Gap of a frustration-free condensate with 4 modes

N bosons with annihilators a, b, c, d have the Hamiltonian H/N, where H = B₁†B₁ + B₂†B₂ + B₃†B₃ + B₄†B₄ + B₅†B₅ and
B₁ = a² − ab
B₂ = ac − bd
B₃ = bc − bd
B₄ = c² − d²
B₅ = cd − d²
Bound the least nonzero level Δ as N → ∞.

All bounds are rounded outwards (lower ones down, upper ones up). The percentage width comes from the printed bounds.

H is a sum of positive terms hᵢⱼ, one for each pair of particles. On monomials in the creation operators it acts by differentiation, and is an integer matrix. It conserves n(c) + n(d). Two particles: H = [[2,−1], [−2,1]] on a²,ab; H = [[1,0,−1], [0,1,−1], [−1,−1,2]] on ac,bc,bd; H = [[2,0,−2], [0,1,−2], [−2,−1,4]] on c²,cd,d²; and H = 0 on any other pair. So a pair term has norm at most 5.562.

Upper bounds. A condensate φ on which every B vanishes has zero energy. Move one boson to an eigenvector of the weighted sum of ∇B∇Bᵀ/|φ|². That state is an eigenstate of H/N up to an error of order 1/√N, so each nonzero eigenvalue x is at least Δ. A search for condensates with low x gave these examples. By amplitudes a:b:c:d,
0:1:0:0 has [[1,0,0,0], [0,0,0,0], [0,0,1,−1], [0,0,−1,2]], x(x − 1)(x² − 3x + 1) = 0, so Δ ≤ (3 − √5)/2 ≤ 0.38197.
1:1:0:0 has [[1,−1,0,0], [−1,1,0,0], [0,0,2,−2], [0,0,−2,2]]/2, x²(x − 1)(x − 2) = 0, so Δ ≤ 1.
0:0:1:1 has [[1,−1,0,0], [−1,1,0,0], [0,0,5,−5], [0,0,−5,5]]/2, x²(x − 1)(x − 5) = 0, so Δ ≤ 1.
3:3:2:2 has [[13,−13,6,−6], [−13,13,−6,6], [6,−6,38,−38], [−6,6,−38,38]]/26, x²(169x² − 663x + 458) = 0, so Δ ≤ (51 − √769)/26 ≤ 0.8950.
1:1:1:1 has [[2,−2,1,−1], [−2,2,−1,1], [1,−1,7,−7], [−1,1,−7,7]]/4, x²(4x² − 18x + 13) = 0, so Δ ≤ (9 − √29)/4 ≤ 0.9038.
1:1:2:2 has [[5,−5,2,−2], [−5,5,−2,2], [2,−2,22,−22], [−2,2,−22,22]]/10, x²(25x² − 135x + 106) = 0, so Δ ≤ (27 − √305)/10 ≤ 0.9536.

Lower bounds. H² sums products of pair terms that coincide (≥ 0), share one particle (T) or are disjoint (R ≥ 0). If T + tR ≥ κH for n particles and some fixed t, averaging over the n-subsets of N particles gives T + tR(n − 3)/(N − 3) ≥ κH(N − 2)/(n − 2). For large N the left side is at most H², so Δ ≥ κ/(n − 2). For n = 3, κ is the least generalized eigenvalue away from the zero mode. On the classes of connected states on which H acts:
a³,a²b,ab²: H = [[6,−2,0], [−6,4,−2], [0,−2,2]], T = [[30,−14,4], [−42,20,−6], [12,−6,2]], κ² − 6κ + 1 = 0, κ = 3 − 2√2
a²c,a²d,abc,abd,b²c,b²d: H = [[4,0,−1,−1,0,0], [0,2,0,−1,0,0], [−2,0,3,−1,0,−2], [−2,−2,−1,3,0,0], [0,0,0,0,2,−2], [0,0,−1,0,−2,4]], T = [[10,2,−4,−3,0,2], [2,0,1,−2,0,0], [−8,2,7,−1,2,−8], [−6,−4,−1,5,0,2], [0,0,1,0,4,−6], [2,0,−4,1,−6,10]], 3κ⁵ − 17κ⁴ + 16κ³ + 42κ² − 55κ − 5 = 0, κ = −1.537
ac²,acd,ad²,bc²,bcd,bd²: H = [[4,0,−2,0,−1,0], [0,2,−2,0,0,−2], [−2,−1,4,0,0,0], [0,0,0,4,−1,−2], [−2,0,0,−2,4,−4], [0,−1,0,−2,−2,8]], T = [[10,0,−4,0,−5,4], [0,3,−2,4,3,−14], [−4,−1,0,0,2,2], [0,2,0,10,−3,−8], [−10,3,4,−6,17,−28], [4,−7,2,−8,−14,44]], 22κ⁵ − 225κ⁴ + 588κ³ + 36κ² − 1212κ + 351 = 0, κ = −1.293
c³,c²d,cd²,d³: H = [[6,0,−2,0], [0,4,−2,−6], [−6,−2,6,−6], [0,−2,−2,12]], T = [[24,0,−12,12], [0,18,−2,−48], [−36,−2,36,−66], [12,−16,−22,102]], 3κ³ − 48κ² + 225κ − 320 = 0, κ = 2.818
That proves nothing.
For n = 4, t = 1, κ is the least generalized eigenvalue away from the zero mode. On the classes of connected states on which H acts:
a⁴,a³b,a²b²,ab³: H = [[12,−3,0,0], [−12,9,−4,0], [0,−6,6,−3], [0,0,−2,3]], T + R = [[144,−54,12,0], [−216,114,−48,12], [72,−72,48,−18], [0,12,−12,6]], (κ − 6)(κ² − 15κ + 6) = 0, κ = (15 − √201)/2
the 8 states connected to a³c: 43κ⁷ − 1290κ⁶ + 14931κ⁵ − 83172κ⁴ + 220624κ³ − 203648κ² − 98672κ + 117056 = 0, κ = −0.6809
the 9 states connected to a²c²: κ = −0.5233
the 8 states connected to ac³: κ = 0.3008
c⁴,c³d,c²d²,cd³,d⁴: H = [[12,0,−2,0,0], [0,9,−2,−6,0], [−12,−3,10,−6,−12], [0,−6,−4,15,−12], [0,0,−2,−3,24]], T + R = [[120,0,−32,12,24], [0,90,−12,−96,96], [−192,−18,136,−72,−264], [48,−96,−48,246,−360], [24,24,−44,−90,504]], 19κ⁴ − 1010κ³ + 18792κ² − 145512κ + 399056 = 0, κ = 7.104
That proves nothing.

Lower bounds on Δ as n grows. Knabe's version uses only the n-particle gap ε and the pair term's norm, and the other columns are κ/(n − 2):
n | largest matrix | gap ε of H ≥ | Knabe (ε − 5.562)/(n − 2) | t = 0 | t = 1 | t = 100 | seconds
3 | 6 | 0.7639 | none | fails (≈ −1.5) | fails (≈ −1.5) | fails (≈ −1.5) | 0.02
4 | 9 | 1.088 | none | fails (≈ −0.43) | fails (≈ −0.34) | fails (≈ −0.16) | 0.02
5 | 12 | 1.39 | none | fails (≈ −0.14) | fails (≈ −0.075) | 0.166 | 0.04
7 | 20 | 2.041 | none | 0.00939 | 0.103 | 0.340 | 0.08
10 | 36 | 3.136 | none | 0.0822 | 0.216 | 0.3760 | 0.1
15 | 72 | 5.069 | none | 0.124 | 0.293 | 0.3803 | 0.3
25 | 182 | 8.918 | 0.145 | 0.155 | 0.337 | 0.38112 | 2

So 0.38112 ≤ Δ ≤ 0.38197, a width of 0.22% of the upper bound. A worst state (uncertified) at n = 25, t = 100 has mean composition ≈0:96:3:1%, against 0:100:0:0% for the best condensate above.